Local energies of the spin-(1, ½) XXZ bond-alternating chain with rhombic anisotropy

Each cell n ∈ ℤ has spins aₙ and bₙ of lengths 1 and ½ (ħ = 1), and

H = Σₙ [aˣₙbˣₙ + aʸₙbʸₙ + 2 aᶻₙbᶻₙ + 0.75 (bˣₙaˣₙ₊₁ + bʸₙaʸₙ₊₁) + 1.5 bᶻₙaᶻₙ₊₁ − [(aˣₙ)² − (aʸₙ)²]].

Bound the ground-state energy per cell, e, by Barta's inequality with Jastrow functions.

Bounds are rounded outwards (lower ones down, upper ones and ⟨H⟩ up). Gaps come from the printed bounds.

Turning every aₙ by π about z leaves no positive off-diagonal element. The ground state is then nonnegative, so for any ψ > 0, e is an average of the local energy Hψ/ψ per cell over configurations, and at least its minimum. For spins of length s and z component m, put ψ = φ Π √binomial(2s, s + m). A step from m to m ± 1 then contributes s ∓ m in place of a square root. A pattern lists the sites in the order a₁, b₁, a₂, … and repeats. In patterns, +, 0 and − are m = 1, 0 and −1.

For φ = 1 the local energy is 0.75 on +↑, −4.5 on +↓, −0.875 on 0↑, −1.875 on +↑+↓, −2.6875 on +↓0↓ and −2.25 on +↓−↑, and a search of all patterns finds nothing lower than −4.5.

For φ = Πₙ u^((aᶻₙ)²), lowering aᶻₙ and raising bᶻₙ multiplies φ by u^(−2aᶻₙ + 1); lowering bᶻₙ and raising aᶻₙ₊₁, by u^(2aᶻₙ₊₁ + 1); lowering aᶻₙ twice, by 1 (with the values before the move).

pattern | local energy | at u = 7/2
+↑ | 0.75 | 0.7500
+↓ | −2.75 − 1.75u⁻¹ | −3.2500
0↑ | −0.875u | −3.0625
+↑+↓ | −1 − 0.875u⁻¹ | −1.2500
+↓0↓ | −1.375 − 0.875u⁻¹ − 0.4375u | −3.1563

Each piece of the local energy depends on at most two consecutive spins, so a configuration is a path through overlapping words, and the lowest is a cycle. The table shows a few, including the lowest from a search of them all, the pattern +↓, so e ≥ −3.25.

For φ = Πₙ u^((aᶻₙ)²) v^(2 (aᶻₙbᶻₙ + bᶻₙaᶻₙ₊₁)), lowering aᶻₙ and raising bᶻₙ multiplies φ by u^(−2aᶻₙ + 1) v^(−2bᶻₙ₋₁ + 2aᶻₙ + 2aᶻₙ₊₁ − 1); lowering bᶻₙ and raising aᶻₙ₊₁, by u^(2aᶻₙ₊₁ + 1) v^(−2aᶻₙ − 2aᶻₙ₊₁ + 2bᶻₙ₊₁ − 1); lowering aᶻₙ twice, by v^(−4bᶻₙ₋₁ − 4bᶻₙ).

pattern | local energy | at u = 10/7, v = 10/13
+↑ | 1.75 − v⁻⁴ | −1.1061
+↓ | −1.75 − 1.75u⁻¹v⁴ − v⁴ | −2.52903
0↑ | −0.875u | −1.2500
+↑+↓ | −1 − 0.875u⁻¹v² | −1.3624
+↓−↑ | −1.25 − u⁻¹v⁻² | −2.4330
+↑0↓−↓0↑ | 0.875 − 0.5v⁻⁴ − 0.4375uv⁻⁴ | −2.3381

With words of four spins, the search finds no cycle below the pattern +↓, so e ≥ −2.5291.

A matrix-product state of bond dimension 32 gives e ≤ −2.238. Each row below optimizes one factor for every product of z components of its type and of even degree. Distances count places in the order above. The factors printed above were simplified, so a row of the same type can do better. A gap is the distance to −2.238 as a fraction of |e| ≈ 2.238.

products | factors | e ≥ | gap | some lowest patterns | ⟨H⟩ in ψ | time
one site | 1 | −3.225 | 44% | 0↑, −↑ | −1.373 | 0.01 s
pairs, distance ≤ 1 | 3 | −2.494 | 11% | +↓, −↑, +↑0↓−↓0↑ | −2.014 | 0.02 s
pairs, distance ≤ 2 | 5 | −2.415 | 7.9% | +↓, −↑, +↑−↑ | −2.034 | 0.02 s
pairs, distance ≤ 3 | 7 | −2.355 | 5.2% | +↓, −↑, 0↑0↓ | −2.048 | 0.05 s
pairs, distance ≤ 4 | 9 | −2.345 | 4.8% | +↓, −↑, +↑−↑−↑ | −2.040 | 0.2 s
degree ≤ 4, distance ≤ 2 | 9 | −2.343 | 4.7% | +↓, 0↓, −↑ | −2.104 | 0.07 s
degree ≤ 4, distance ≤ 3 | 19 | −2.309 | 3.2% | +↓, 0↓, −↑ | −2.118 | 0.3 s

So local energies and that state give −2.309 ≤ e ≤ −2.238. The lower bound comes from the optimized factors of the row “degree ≤ 4, distance ≤ 3”, by a separate certificate that is not printed. For comparison, locally translation-invariant density matrices on six spins give e ≥ −2.259 (0.4 s), a gap of 0.021, which is 3.4 times narrower than the 0.071 of local energies. Altogether, with those density matrices, −2.259 ≤ e ≤ −2.238.